Bound states of a waveguide junction with three leads

· · · · ← A →
· · · · · B ·
· · C · D E ·
F G H I J K L
M · N O P Q ·
· · ↓ · R · ·

The lettered columns are 1, 2, 2, 2, 1, 2 and 1 wide, and the rows, from the top, 2, 1, 1, 1, 2 and 2 high. Each arrow continues its row or column to infinity. With hard walls, bound the eigenvalues λₙ of −∇² below the continuum.

Bounds are rounded outwards (lower ones down, upper ones up). Gaps and binding energies come from the printed numbers.

The leads are 2 wide, so the continuum's edge is π²/4 = 2.467401. Cutting off the leads and separating these pieces, with Neumann conditions on all sides that aren't entirely wall, can only lower any level that lies below the edge:

piece | size | hard on | levels/π²
A, CH | 2×2 | top | 0 + (1/4)² = 1/16; too high: (1/2)² + (1/4)² = 5/16
B | 2×1 | left, right | too high: (1/2)² + 0 = 1/4
DEJK | 3×2 | no side | 0 + 0 = 0; (1/3)² + 0 = 1/9; too high: 0 + (1/2)² = 1/4
FM | 1×3 | left, bottom, top | too high: (1/2)² + (1/3)² = 13/36
G | 2×1 | bottom, top | too high: 0 + 1 = 1
I | 2×1 | top | too high: 0 + (1/2)² = 1/4
L | 1×1 | right, bottom, top | too high: (1/2)² + 1 = 5/4
NOPQ | 7×2 | left, right | (1/7)² + 0 = 1/49; (2/7)² + 0 = 4/49; (3/7)² + 0 = 9/49; too high: (1/7)² + (1/2)² = 53/196
R | 1×2 | left, right, bottom | too high: 1 + (1/4)² = 17/16

With seven values below 1/4, at most seven levels lie there. Hard walls around HIJKNOPQ (7×3, with 58/441 and 85/441) prove at least two.

Cut each lead off. A hard wall at the cut raises the levels. A Robin wall with the coefficient κ = √(t − ε), where t is that lead's threshold, can only lower any level that lies below the energy ε. With ε at the edge, finite elements (Lehmann–Goerisch from below, Ritz from above) bracket the count:

lead kept, in widths | Robin levels ≥ | hard levels ≤ | count | time
0 | 1.028, 1.360, 1.550, 2.254, 2.925 | 1.067, 1.541, 2.292, 2.837 | 3 to 4 | 1.0 s
1/2 | 1.051, 1.445, 1.884, 2.280, 2.788 | 1.054, 1.466, 2.080, 2.376, 3.001 | 4 | 0.8 s
3/2 | 1.052, 1.455, 1.961, 2.299, 2.599 | 1.053, 1.456, 1.974, 2.314, 2.865 | 4 | 1.0 s

Putting ε at each level gives the lower bounds below, and trial tails that decay at the rate κ give the upper ones. Binding is the edge minus the upper bound.

n | κ | lower | upper | binding/edge | gap/binding
1 | 1.189 | 1.05251 | 1.05253 | 57.3% | 0.0014%
2 | 1.005 | 1.45531 | 1.45534 | 41.0% | 0.0030%
3 | 0.7068 | 1.96752 | 1.96760 | 20.3% | 0.016%
4 | 0.4024 | 2.30536 | 2.30541 | 6.57% | 0.031%

So exactly four levels lie below the edge. The maps give the trial probabilities in percent (uncertified), with the sign of ψ, or ± where both signs matter.

n = 1, with under 1% in the leads:
 ·  ·  ·  ·  · <1  ·
 ·  ·  ·  ·  ·  1  ·
 ·  · <1  ·  1  4  ·
<1 <1  2  7  9 12 <1
<1  ·  7 24 18 15  ·
 ·  ·  ·  · <1  ·  ·

n = 2, with 2% in the leads:
  ·   ·   ·   ·   ·  <1   ·
  ·   ·   ·   ·   ·  −1   ·
  ·   ·  +1   ·  −1  −5   ·
 <1  <1 +11  +4  −3 −11  <1
 <1   · +31 +17  −3 −10   ·
  ·   ·   ·   ·  <1   ·   ·

n = 3, with 20% in the leads:
  ·   ·   ·   ·   · +53   ·
  ·   ·   ·   ·   · +13   ·
  ·   ·  <1   ·  <1  +5   ·
 <1  <1  +1  <1  <1  +1  <1
 <1   ·  +2  ±2  −2  −1   ·
  ·   ·   ·   ·  <1   ·   ·

n = 4, with 12% in the leads:
  ·   ·   ·   ·   ·  +7   ·
  ·   ·   ·   ·   ·  ±1   ·
  ·   ·  −1   ·  −1 −10   ·
 <1  <1  −5  +4  ±1 −14  <1
 <1   · −13 +20  +8  ±3   ·
  ·   ·   ·   ·  <1   ·   ·